From density inequalities to an energy bound: Cs³⁺

The caesium ion Cs³⁺ has 52 electrons and a fixed nucleus, with H = Σᵢ(−½∇ᵢ² − 55/rᵢ) + W (continuum, nonrelativistic, atomic units), where W sums 1/rᵢⱼ over 1326 pairs. A state with density ρ has kinetic energy T ≥ K∫ρ^(5/3) with K = 2.235 (Lieb–Thirring, with Frank, Hundertmark, Jex and Nam's constant), and ⟨W⟩ ≥ D(ρ) − C∫ρ^(4/3) with C = 1.68 (Lieb–Oxford), where D is the Hartree energy. Use them to bound Cs³⁺'s lowest energy E.

Bounds are rounded outwards (lower ones down, upper ones up). Gaps and percentages come from the printed numbers.

The Hartree–Fock determinant [Kr] 4d¹⁰ 5s² 5p⁴ ³P gives E ≤ −7551. It has T = 7552 against K∫ρ^(5/3) = 5575, and a repulsion 183 below its Hartree energy against the allowance C∫ρ^(4/3) = 397 (ρ spherically averaged). So Lieb–Thirring gives away 1977, or 26% of T, and Lieb–Oxford 214.

Without W, Lieb–Thirring gives E ≥ −1.471 × 55² × 52^(1/3) ≥ −16609, where the exact shells give −55²(2/2 + 8/8 + 18/18 + 24/32) ≥ −11344. To keep W, use D(ρ) ≥ ∫Vρ − D(σ), which drops D(ρ − σ) ≥ 0. Here σ is a sum of Gaussians of charges q and radii a, with the potential V = Σq erf(r/a)/r. Then E ≥ 52μ − D(σ) + ∫min[Kρ^(5/3) − Cρ^(4/3) − (55/r − V + μ)ρ], minimized over ρ at each point. With (q, a) = (1.3, 0.012), (7.3, 0.057), (19.7, 0.19), (23, 0.57) and μ = −2.6, E ≥ −11890. That is still 546 below the bare shells.

Instead, apply Lieb–Thirring only to a share ε of T, just to tame the concave term, and keep the rest exact. As f(ρ) = εKρ^(5/3) − Cρ^(4/3) ≥ −C²ρ/(4εK), that costs about εT + 52C²/(4εK) = 7552ε + 16.4/ε, which suggests ε ≈ 0.047. The full bound is best at ε = 0.045, which leaves 52 electrons in h = −0.4775∇² − 55/r + V − C²/(0.18K), a shift of about 7.02. Then (q, a) = (1.3, 0.016), (5.7, 0.065), (17.2, 0.2), (20, 0.61), (8, 1.6) gives D(σ) ≤ 2989.56 (the unrounded sum of self-energies near 42.1, 199, 590, 262, 16.0 and cross terms near 125, 126, 48.1, 7.33, 526, 210, 32.1, 605, 96.3, 105) and, per electron, the lower bounds 1s² −1305.11, 2s² −202.85, 2p⁶ −190.81, 3s² −47.09, 3p⁶ −42.11, 3d¹⁰ −32.94, 4s² −14.68, 4p⁶ −12.95, 4d¹⁰ −10.02, 5s² −8.46, 5p⁴ −8.04, so E ≥ −5093.36 − 2989.56 ≥ −8083.

A better line under f is a tangent to its convex envelope g, taken at the local value of σ: f(ρ) ≥ g(σ) + g′(σ)(ρ − σ). For ε = 0.066, g = f above ρ = (C/(2εK))³ = 185, where the determinant has about 12 electrons. Now h = −0.467∇² − 55/r + V + g′(σ), with (q, a) = (0.18, 0.0083), (1.2, 0.019), (5.7, 0.068), (17.2, 0.2), (19.8, 0.61), (7.7, 1.5). The tables give its terms at a few radii (adding V's parts as rounded), and then its filled levels beside the unscreened ones.

r | σ | V | g′(σ)
0.03 | 5670 | 6 + 39 + 89 + 96 + 37 + 6 = 273 | 38.2
0.1 | 691 | 2 + 12 + 55 + 90 + 36 + 6 = 201 | −0.588
0.3 | 53.4 | 0.6 + 4.0 + 19.0 + 55.4 + 33.9 + 5.7 = 118.6 | −4.78
1 | 1.33 | 0.2 + 1.2 + 5.7 + 17.2 + 19.4 + 5.0 = 48.7 | −4.78
3 | 0.0075 | 0.06 + 0.40 + 1.90 + 5.73 + 6.60 + 2.55 = 17.24 | −4.78

subshell | electrons | −55²/(1.868n²) | determinant's orbital energy | level ≥
1s | 2 | −1619 | −1274 | −1242.18
2s | 2 | −405 | −199 | −196.54
2p | 6 | −405 | −187 | −186.48
3s | 2 | −180 | −43.8 | −44.94
3p | 6 | −180 | −38.7 | −40.51
3d | 10 | −180 | −29.3 | −32.15
4s | 2 | −101 | −9.76 | −12.68
4p | 6 | −101 | −7.83 | −11.05
4d | 10 | −101 | −4.44 | −8.20
5s | 2 | −64.8 | −2.15 | −6.38
5p | 4 | −64.8 | −1.64 | −5.98

With D(σ) ≤ 2982.32 (the unrounded sum of self-energies near 1.56, 30.2, 191, 590, 256, 15.8 and cross terms near 11.8, 16.9, 17.5, 6.59, 1.04, 109, 116, 43.9, 6.95, 524, 207, 33.0, 599, 98.8, 106) and ∫[σg′(σ) − g(σ)] ≤ 139.47, E ≥ −4861.10 − 2982.32 − 139.47 ≥ −7983. Other shares, with σ refitted, give:

ε | constant shift: E ≥ | tangent: E ≥ | gain
0.02 | −8342 | −8335 | 7
0.03 | −8146 | −8120 | 26
0.1 | −8354 | −8014 | 340
0.3 | −10585 | −8449 | 2136

Evaluating each step in the determinant splits the gap (uncertified):

step | constant, ε = 0.045 | tangent, ε = 0.066
Lieb–Oxford | 214 | 214
Lieb–Thirring on εT | 89 | 130
replacing f by a line | 219 | 80
D(ρ − σ) | 1 | 1
the rest (orbital relaxation, mesh and rounding) | 9 | 7

The pointwise, constant and tangent bounds miss the determinant by 57%, 7.0% and 5.7% of its energy. In the last, Lieb–Oxford causes 50% of the gap. The bound −7983 closes 89% of the bare shells' gap. Onsager's smearing, which needs no share of T, gives the best bound, E ≥ −7726. The pointwise, constant and tangent bounds took 0.4, 0.9 and 6 seconds, but the constant one started from the σ of Onsager's bound, which took 5.